Anharmonic zero-point energy of AgF₂⁻

In dimensionless normal coordinates q ∈ ℝ⁴, without rotational and Coriolis terms, model AgF₂⁻ by H = Σωᵢ(pᵢ² + qᵢ²)/2 + V₃ + V₄ + 0.01Σqᵢ⁶, with pᵢ = −i∂ᵢ. In cm⁻¹, ω₁ = 477 (Ag–F stretch), ω₂ = 396 (Ag–F stretch), ω₃ = 133 (bend) and ω₄ = 133 (bend), and

V₃ = −61q₁²q₂ − 17q₂³ + 7.8(q₂q₃² + q₂q₄²),
V₄ = 1.2q₁⁴ + 6.7q₁²q₂² − 3(q₁²q₃² + q₁²q₄²) + 1.1q₂⁴ − 1.7(q₂²q₃² + q₂²q₄²) + 0.17(q₃⁴ + q₄⁴) + 0.34q₃²q₄².

These are the leading terms, rounded, of a fit to B3LYP/def2-TZVPPD gradients, and the sextic wall is added by hand. Bound the lowest eigenvalue E. All claims are about this model, not about experiment.

Bounds, including any figure marked "at least", are rounded outwards (lower ones down, upper ones up), and the threshold for t is rounded up. Widths and percentages come from the printed numbers.

The wall is needed. Without it, the potential along q = t(0, 1, 1, 0) is 264.5t² − 9.2t³ − 0.43t⁴, negative beyond t = 16.4, so a wave packet moved out there has arbitrarily low energy.

The harmonic ground state has energy 569.5, plus ¾(1.2 + 1.1 + 0.34) + ¼(6.7 − 6 − 3.4 + 0.34) = 1.39 from V₄ and 0.075 from the wall. So E ≤ 570.965. At second order, V₃'s mean slopes lower this by 48.2²/792 = 2.933, and its three-quantum states by 0.917 (0.689 from q₁²q₂). The result, 567.115, is no bound.

For polynomials Wᵢ(q), ‖(∂ᵢ + Wᵢ)ψ‖² ≥ 0 says that pᵢ² ≥ ∂ᵢWᵢ − Wᵢ². So E ≥ L if the potential plus Σωᵢ(∂ᵢWᵢ − Wᵢ²)/2 − L is a sum of squares. A semidefinite program finds W and Gram matrices of sizes 10, 6, 6, 2, 6, 2, 2 and 1, which are then made exact and checked. The slack is the distance from L to the best upper bound, 567.188, relative to the 3.78 by which the harmonic state lies above that.

terms in Wᵢ | coefficients | L | slack | time
linear | 5 | 338.4 | 6050% | 200 ms
linear, and qᵢ², qᵢ³ | 10 | 518.1 | 1300% | 100 ms
any quadratic (without qᵢ³) | 12 | 486.6 | 2130% | 100 ms
cubic in qᵢ and one other mode | 28 | 566.59 | 16% | 100 ms
any cubic | 28 | 566.59 | 16% | 100 ms

Ritz's method gives E ≤ 568.08 with up to 2 quanta (15 states), 567.191 with up to 4 quanta (70 states) and 567.188 with up to 6 quanta (210 states). Up to 14 quanta change none of these digits.

The last certificate's largest terms are

W₁ ≈ 0.998q₁ − 0.091q₁q₂ − 0.003q₁q₃² − 0.003q₁q₄² + 0.002q₁q₂²
W₂ ≈ 0.998q₂ − 0.089 − 0.043q₂² − 0.042q₁² + 0.011q₃²
W₃ ≈ 0.997q₃ + 0.026q₂q₃ − 0.01q₁²q₃ − 0.007q₂²q₃ + 0.001q₃³
W₄ ≈ 0.997q₄ + 0.026q₂q₄ − 0.01q₁²q₄ − 0.007q₂²q₄ + 0.001q₄³

To first order, −61q₁²q₂ calls for 2·(−61)/1350 = −0.090 as the coefficient of q₁q₂ in W₁; the optimum has −0.091. The dual program is a relaxation: it minimizes the energy over moments of q that obey just these inequalities. The next table gives the fall in L when one Wᵢ alone is kept linear, and uncertified moments for linear W / cubic W / the best Ritz state.

mode | loss | ⟨q⟩ | ⟨q²⟩ | ⟨q⁴⟩
1 (477) | 69 | 0 | 1.137 / 0.508 / 0.507 | 83.43 / 0.61 / 0.77
2 (396) | 26 | 0.025 / 0.122 / 0.121 | 0.581 / 0.522 / 0.520 | 21.41 / 0.66 / 0.82
3 (133) | 0.074 | 0 | 1.051 / 0.503 / 0.503 | 71.36 / 0.76 / 0.76
4 (133) | 0.074 | 0 | 1.051 / 0.503 / 0.503 | 71.36 / 0.76 / 0.76

Of the first row's slack, the second row (one-mode terms) removes 79%, and the fourth (those and pairs of modes) 99.74%. For this model of AgF₂⁻, 566.59 ≤ E ≤ 567.188, a width of 0.11% of E. The harmonic value 569.5 is too high by at least 2.3, and the second-order one is not excluded. With the wall raised from 0.01, the same methods give [566.95, 567.35] (width 0.40) at 0.03 and [567.43, 567.90] (width 0.47) at 0.1.

Gaps and ratios use the printed bounds unless stated. Intermediate decimals and uncertified values are each rounded from full precision, but the second-order result uses the printed terms. The final lower bound is the row 'any cubic', and needs its whole certificate, not just the terms printed.